A biaxial molecular magnet of spin 6 in a tilted field: bounds from sums of squares

A giant spin has the anisotropy D S_z² + E′(S_x² − S_y²), with D = −1 and E′ = −0.1, so that z is its easy axis and y its hard one. The Zeeman field is (30, 0, 6). On the 13 states of S = 6, with [S_x, S_y] = iS_z,
H = −0.1 S_x² + 0.1 S_y² − S_z² − 30 S_x − 6 S_z.
Bound the lowest eigenvalue E.

Bounds are rounded outwards (lower ones down, upper ones up). Gaps and percentages come from the printed numbers, unless stated otherwise.

A coherent state along the unit vector n has ⟨S_x²⟩ = 33 n_x² + 3, so ⟨H⟩ = −3.3 n_x² + 3.3 n_y² − 33 n_z² − 180 n_x − 36 n_z − 3. At n = (√0.9216, 0, 0.28), E ≤ −191.508. At the unrounded minimum the curvatures of ⟨H⟩/S are 22.14 and 33.46, so harmonic fluctuations would lower its −191.5085 by (√33.46 − √22.14)²/4, to −191.7996 (uncertified). With m the projection on the unrounded best n, the states m = 5 and 4 lie 27.8 and 56.1 above m = 6, and |⟨6|H|4⟩| ≈ 4.18. Mixing m ≥ 4 gives E ≤ −191.8185 and m ≥ 2 gives E ≤ −191.8227.

Berezin–Lieb. H is an integral over coherent-state projectors, which resolve the identity, of a function found by S_x → 7 n_x and S_x² → 7·7.5 n_x² − 3.5. So E is at least that function's minimum on the sphere. The function is −5.25 n_x² + 5.25 n_y² − 52.5 n_z² − 210 n_x − 42 n_z + 3.5. Adding 116.55 (n² − 1) and completing squares, E ≥ 3.5 − 116.55 − 105²/111.3 − 21²/64.05 ≥ −218.992.

Real squares. Adding 2.53 times the Casimir S_x² + S_y² + S_z² = 42 gives H + 106.26 = 2.43 S_x² + 2.63 S_y² + 1.53 S_z² − 30 S_x − 6 S_z. Completing each square, E ≥ −106.26 − 15²/2.43 − 3²/1.53 ≥ −204.735. Equality would need the sharp values S_x ≈ 6.17, S_y = 0 and S_z ≈ 1.96, against ΔS_y ΔS_z ≥ |⟨S_x⟩|/2 ≈ 3.085.

Complex squares are positive too, and bring in the commutators:
A = 2.443 S_x + 0.86 iS_y − 14.05, A†A = 5.968249 S_x² + 0.7396 S_y² − 68.6483 S_x − 2.10098 S_z + 197.4025,
B = 1.543 S_z − 1.9 iS_y − 2.57, B†B = 3.61 S_y² + 2.380849 S_z² − 2.9317 S_x − 7.93102 S_z + 6.6049.
With 2.543 times the Casimir,
H + 106.806 = 2.443 S_x² + 2.643 S_y² + 1.543 S_z² − 30 S_x − 6 S_z = A†A/2.443 + B†B/1.543 + r S_y² − 14.05²/2.443 − 2.57²/1.543,
where r = 2.643 − 0.86²/2.443 − 1.9²/1.543 ≈ 0.00066 > 0. So E ≥ −106.806 − 14.05²/2.443 − 2.57²/1.543 ≥ −191.890.

Diagonalization gives E ≤ −191.822787, which is about 0.314 below the best coherent state's −191.5085. Gaps are shares of that 0.314. The ground state's unrounded moments give ⟨A†A/2.443⟩ ≈ 0.049, ⟨B†B/1.543⟩ ≈ 0.016 and ⟨r S_y²⟩ ≈ 0.0016. The harmonic estimate is too high by 7.4%. The best sums of squares of polynomials of degree d in the spin give these bounds, beside the (uncertified) moments of their dual solutions. Each row has its own certificate, which isn't printed, so d = 1 can beat the rounded squares above.
d | operators | E ≥ | gap | ⟨S_x²⟩ | ⟨S_y²⟩ | ⟨S_z²⟩ | ⟨S_x⟩ | ⟨S_z⟩ | time
1 | 4 | −191.888236 | 21% | 33.36 | 2.34 | 6.30 | 5.75 | 1.66 | 20 ms
2 | 9 | −191.822788 | 0.00032% | 33.39 | 2.44 | 6.17 | 5.75 | 1.67 | 50 ms
exact | – | −191.822788 | – | 33.39 | 2.44 | 6.17 | 5.75 | 1.67 | –

For other spins, with the linear terms multiplied by S/6, the energy, that scale and each method's gap are below. The row S = 6 uses the figures above, and the others unrounded ones.
S | E ≤ | scale | Berezin–Lieb | real squares | d = 1 | d = 2
3 | −48.642 | 0.141 | 9586% | 4397% | 46% | ≤0.01%
6 | −191.822 | 0.314 | 8653% | 4112% | 21% | 0.00032%
12 | −761.728 | 0.660 | 8249% | 3994% | 9.9% | ≤0.01%
24 | −3035.718 | 1.35 | 8067% | 3944% | 4.8% | ≤0.01%